Exactly solvable pieces for the mixed-spin (1/2, 5/2) Heisenberg model on a modulated square lattice, J = (1, −1/2, 1/4, 1)

Spins 1/2 (A and C sites) and 5/2 (B sites) sit on an infinite square lattice with a periodic pattern of couplings. Its 2D cell has nine sites (A1 to A4, B1 to B4, C), and B2(0,1) is B2 shifted by (0,1) cells. Each cell's 18 bonds form four symmetry classes:
class 1, J₁ = 1: A1–A3, A2–A4 (making dimers)
class 2, J₂ = −1/2: B1–B2, B1–B3, B2–B4, B3–B4 (making squares)
class 3, J₃ = 1/4: A1–B1, A1–B2(0,1), A2–B1, A2–B3(−1,0), A3–B3, A3–B4(0,1), A4–B2, A4–B4(−1,0) (making octagons)
class 4, J₄ = 1: A1–C, A2–C, A3–C(1,0), A4–C(0,−1) (making four-arm stars)
H = Σ J Sᵢ·Sⱼ counts each bond once, with ħ = 1. Bound the ground-state energy per site, e.

Decimal bounds are rounded outwards (lower ones down, upper ones up). Gaps and percentages come from the printed numbers.

Let cₖ be the mean of ⟨S·S⟩ over class k. The classes have 2/9, 4/9, 8/9 and 4/9 bonds per site, so e = (2/9)c₁ − (2/9)c₂ + (2/9)c₃ + (4/9)c₄. An operator inequality on a small piece, averaged over its symmetry copies, constrains c₁, c₂, c₃ and c₄ in any state. Minimizing e under such constraints gives a lower bound. A piece's sites are numbered as listed, and a sum of spins shares its letter with its quantum number.

Single bonds allow −3/4 ≤ c₁, c₄ ≤ 1/4 for spins 1/2 and 1/2, −35/4 ≤ c₂ ≤ 25/4 for spins 5/2 and 5/2 and −7/4 ≤ c₃ ≤ 5/4 for spins 1/2 and 5/2, so e ≥ −41/18, with the optimum c = (−3/4, 25/4, −7/4, −3/4).

Stars.
(a) On the three-arm star {A1, A3, C, B1}, K = S₂+S₃+S₄ and T = S₁+K give S₁·K = (1/2)T(T+1) − (1/2)K(K+1) − 3/8, with minimum −9/4 at (K, T) = (7/2, 3) (next −7/4 at (5/2, 2), then −5/4 at (3/2, 1)). Its bonds 1–2 (class 1), 1–4 (class 3) and 1–3 (class 4) give c₁ + c₃ + c₄ ≥ −9/4, which the last optimum's −13/4 violates.
(b) On the four-arm star {C, A1, A2, A3(−1,0), A4(0,1)}, K = S₂+S₃+S₄+S₅ and T = S₁+K give S₁·K = (1/2)T(T+1) − (1/2)K(K+1) − 3/8, with minimum −3/2 at (K, T) = (2, 3/2) (next −1 at (1, 1/2), then 0 at (0, 1/2)). Its four bonds of class 4 give 4c₄ ≥ −3/2, which the last optimum's −3 violates.
By c₂ ≤ 25/4, (a) and (b), e = (2/9)(−c₂) + (2/9)(c₁ + c₃ + c₄) + (1/18)(4c₄) ≥ −25/18 − 1/2 − 1/12 = −71/36, now at c = (−5/8, 25/4, −5/4, −3/8).

Complete multipartite pieces.
(c) On the square {A1, A2, C, B1} (opposite corners first), K = S₁+S₂, L = S₃+S₄ and T = K+L give K·L = (1/2)T(T+1) − (1/2)L(L+1) − (1/2)K(K+1), with minimum −4 at (K, L, T) = (1, 3, 2) (next −3 at (1, 2, 1)). Its bonds 1–4, 2–4 (class 3) and 1–3, 2–3 (class 4) give 2c₃ + 2c₄ ≥ −4, which the last optimum's −13/4 satisfies.
They gain nothing, as c = (−5/8, 25/4, −5/4, −3/8) still satisfies all 3 inequalities kept for these pieces. The others are c₁ + c₂ + 2c₃ ≥ −12, from equal weights on the square {A1, B3, A3, B1} (opposite corners first); and 4c₂ ≥ −30, from equal weights on the square {B1, B4, B2, B3} (opposite corners first).

Trial states give upper bounds.
Put B1, B2, B3, B4 and C down and A1, A2, A3 and A4 up in every cell. Then 0 of 2, 0 of 4, 8 of 8 and 4 of 4 bonds are antiparallel, so c = (1/4, 25/4, −5/4, −1/4) and e ≤ −31/18 < −1.7222.
On each antiparallel bond of class 4, with i up and j down, now apply exp(−2iθ SˣᵢSʸⱼ), and write s = sin θ, u = cos θ. These gates commute, and a partner of spin S shortens a site's mean spin by u^(2S). Summing 2S over a site's partners gives m = 1 (A1, A2, A3, A4), 0 (B1, B2, B3, B4) and 4 (C). With g = uᵐ⁻¹, a gated bond's ⟨S·S⟩ is multiplied by gᵢgⱼ + s(gᵢ + gⱼ), and any other's by u^(2S) for each partner that its ends don't share:
  c₁ = (1/4)u²
  c₂ = 25/4
  c₃ = −(5/4)u
  c₄ = −(1/4)u³ − (1/4)s − (1/4)su³
At s = 0.34, c ≈ (0.2211, 6.25, −1.1755, −0.3636) and e ≤ −1.7625.
Or isolate the bond {A1, A3}, the two-arm star {A2, A4, C} and the square {B1, B4, B2, B3}, repeated in every cell. Rotation-averaged ground states make all other bonds vanish. On {A2, A4, C}, K = S₂+S₃ and T = S₁+K give S₁·K = (1/2)T(T+1) − (1/2)K(K+1) − 3/8, with minimum −1 at (K, T) = (1, 1/2). On {B1, B4, B2, B3}, K = S₁+S₂, L = S₃+S₄ and T = K+L give −(1/2)K·L = −(1/4)T(T+1) + (1/4)L(L+1) + (1/4)K(K+1), with minimum −25/2 at (K, L, T) = (5, 5, 10). So e ≤ (−3/4 − 1 − 25/2)/9 = −19/12 < −1.5833.

Each row keeps the pieces above it, except in the last column. Gaps run from the exact fractions above to the −1.7625 of the gated state, relative to its magnitude.
pieces added | inequalities kept for these pieces (the strongest for each left side) | e ≥ | gap | e ≥ from these and single bonds
single bonds | 8 | −2.2778 | 29% | −2.2778
stars | 13 | −1.9723 | 12% | −1.9723
complete multipartite pieces | 3 | −1.9723 | 12% | −2.1667
The last column also rests on:
  for complete multipartite pieces, e = (2/9)c₁ + (2/9)(−c₂) + (2/9)c₄ + (1/9)(2c₃ + 2c₄) ≥ −1/6 − 25/18 − 1/6 − 4/9 = −13/6
Of the inequalities kept in all rows together, eleven aren't printed above, as no bound in the table needs them.

So −1.9723 ≤ e ≤ −1.7625. The gated state leaves slack 0 in c₂ ≤ 25/4, 0.9320 in (a) and 0.0456 in (b). Multiplied by 2/9, 2/9 and 1/18, that is 0%, 99% and 1% of the gap of 0.2098. With e ≤ −1.7625, single bonds and the lettered inequalities force c₂ ≥ 5.306; c₃ ≤ −0.181; c₄ ≥ −0.375.

Varying J₃ alone also uses:
  2c₃ ≥ −3, from equal weights on the two-arm star {A1, B1, B2(0,1)}
  c₁ + c₄ ≥ −1, from equal weights on the two-arm star {A1, A3, C}
  2c₃ + c₄ ≥ −13/4, from equal weights on the three-arm star {A1, C, B1, B2(0,1)}
  c₁ + 2c₃ + c₄ ≥ −7/2, from equal weights on the four-arm star {A1, A3, C, B1, B2(0,1)}
The bound is then a broken line:
J₃ | optimal c | e ≥
0 to 1/2 | (−5/8, 25/4, −5/4, −3/8) | −61/36 − (10/9)J₃
1/2 to 1 | (−1/4, 25/4, −23/16, −3/8) | −29/18 − (23/18)J₃
1 to 2 | (−1/4, 25/4, −3/2, −1/4) | −14/9 − (4/3)J₃